Ground-state bootstrap of three planar rotors with gear-like coupling

The angles φⱼ have period 2π, and nⱼ = −i ∂/∂φⱼ has no cut-off. H = n₁² + 2n₂² + n₃² + V, with
  V = 2 cos φ₁ + 2 cos φ₂ + 2 cos φ₃ − 0.5 cos(φ₂ + φ₃) − 0.5 cos(2φ₁ + φ₂).
Bound the ground energy E₀ on both sides.

Bounds, including derived ones, are rounded outwards (lower ones down, upper ones up). Gaps and growth factors come from the printed numbers.

The ground state is invariant under (φ₁, φ₂, φ₃) → (−φ₁, −φ₂, −φ₃). For an angle θ, write i[H, θ] = 2κm with [θ, m] = i, and V′ = i[m, V]. The stationarity of m sin tθ is the recursion 2κt⟨m cos tθ m⟩ = ⟨V′ sin tθ⟩ − ½κt³⟨cos tθ⟩. For instance, at t = 1:
  θ = 2φ₁ + φ₂: κ = 6, m = (n₁ + n₂)/3, V′ = (−4 sin φ₁ − 4 sin φ₂ + sin(φ₂ + φ₃) + 3 sin(2φ₁ + φ₂))/6
    ⟨m cos θ m⟩ = (3 − 4⟨cos 2φ₁⟩ − 4⟨cos(φ₁ + φ₂)⟩ − 36⟨cos(2φ₁ + φ₂)⟩ + ⟨cos(2φ₁ − φ₃)⟩ + 4⟨cos(3φ₁ + φ₂)⟩ + 4⟨cos(2φ₁ + 2φ₂)⟩ − ⟨cos(2φ₁ + 2φ₂ + φ₃)⟩ − 3⟨cos(4φ₁ + 2φ₂)⟩)/144
  θ = φ₁: κ = 1, m = n₁, V′ = −2 sin φ₁ + sin(2φ₁ + φ₂)
    ⟨m cos θ m⟩ = −0.5 − 0.25⟨cos φ₁⟩ + 0.5⟨cos 2φ₁⟩ + 0.25⟨cos(φ₁ + φ₂)⟩ − 0.25⟨cos(3φ₁ + φ₂)⟩
  θ = φ₂ + φ₃: κ = 3, m = (2n₂ + n₃)/3, V′ = (−8 sin φ₂ − 4 sin φ₃ + 3 sin(φ₂ + φ₃) + 2 sin(2φ₁ + φ₂))/6
    ⟨m cos θ m⟩ = (3 − 4⟨cos φ₂⟩ − 8⟨cos φ₃⟩ − 18⟨cos(φ₂ + φ₃)⟩ + 2⟨cos(2φ₁ − φ₃)⟩ + 8⟨cos(2φ₂ + φ₃)⟩ + 4⟨cos(φ₂ + 2φ₃)⟩ − 3⟨cos(2φ₂ + 2φ₃)⟩ − 2⟨cos(2φ₁ + 2φ₂ + φ₃)⟩)/72

For a real periodic F, H is the local energy ε = (H exp F)/exp F plus a positive form in the operators ∂ⱼ − ∂ⱼF. Take
  F = −0.78 cos φ₁ − 0.55 cos φ₂ − 0.9 cos φ₃ + 0.08 cos(φ₂ + φ₃) + 0.06 cos(2φ₁ + φ₂)
  ∂₁F = 0.78 sin φ₁ − 0.12 sin(2φ₁ + φ₂)
  ∂₂F = 0.55 sin φ₂ − 0.08 sin(φ₂ + φ₃) − 0.06 sin(2φ₁ + φ₂)
  ∂₃F = 0.9 sin φ₃ − 0.08 sin(φ₂ + φ₃)
  ε = −1.0321 + 1.22 cos φ₁ + 0.972 cos φ₂ + 1.188 cos φ₃ + 0.3702 cos 2φ₁ + 0.0936 cos(φ₁ + φ₂) + 0.3025 cos 2φ₂ − 0.26 cos(φ₂ + φ₃) + 0.405 cos 2φ₃ − 0.14 cos(2φ₁ + φ₂) − 0.0096 cos(2φ₁ − φ₃) − 0.088 cos(2φ₂ + φ₃) − 0.072 cos(φ₂ + 2φ₃) − 0.0936 cos(3φ₁ + φ₂) − 0.066 cos(2φ₁ + 2φ₂) + 0.0096 cos(2φ₂ + 2φ₃) + 0.0096 cos(2φ₁ + 2φ₂ + φ₃) + 0.0108 cos(4φ₁ + 2φ₂)
A sum of squares proves ε ≥ −3.56, so E₀ ≥ −3.56.

At level L, an operator O combines products of up to L of V's exponentials, and of up to L − 1 with one nⱼ. Every state has ⟨O†O⟩ ≥ 0, and the ground state is stationary and has ⟨O†[H, O]⟩ ≥ 0 too. The least and greatest ⟨H⟩ that they allow bound E₀, by exactly checked semidefinite duals. The gap is from the lower bound to the best trial energy, relative to the zero-point energy, E₀ − min V ≈ 2.97.

L | operators | lower, from ⟨O†O⟩ alone | lower | upper | gap | seconds
1 | 14 | −3.46 | −3.36 | none | 0.10 | 0.08
2 | 84 | −3.098 | −3.0658 | −2.31 | 0.0016 | 15

Trial states give E₀ ≤ −3.042 (a product state) and E₀ ≤ −3.0609 (all |nⱼ| ≤ 9). With constraints left out at level 2:

restriction | lower | distance from the best trial energy grows by
no exponential multiplies an nⱼ | −3.133 | ×15
no new operator uses φ₁ | −3.084 | ×4.7
no new operator uses φ₂ + φ₃ | −3.0684 | ×1.5

The constraints bound other means too. The last two columns are uncertified.

mean of | certified at level 2, with ⟨H⟩ ≤ the trial energy | an optimum of ⟨O†O⟩ ≥ 0 at level 1 | product state
cos(2φ₁ + φ₂) | [−0.127, −0.113] | −0.10 | −0.16
cos(φ₂ + φ₃) | [0.505, 0.537] | 0.55 | 0.49
cos φ₁ | [−0.717, −0.697] | −0.71 | −0.71
cos φ₂ | [−0.661, −0.621] | −0.66 | −0.64

The mean of −0.5 cos(2φ₁ + φ₂) is provably positive, so that term is frustrated. O = −sin φ₁ − 0.1 sin φ₂ + 0.1 sin φ₃ has zero mean, ⟨O[H, O]⟩ ≤ 0.648 and ⟨O²⟩ ≥ 0.385, so E₁ − E₀ ≤ 1.684 (diagonalization gives 1.509). Second-order perturbation theory gives −5.06, which is provably too low. The harmonic approximation min V + ½Σω, with min V ≈ −6.027 and ω ≈ 1.28, 2.14, 3.10, gives −2.767, which is provably too high.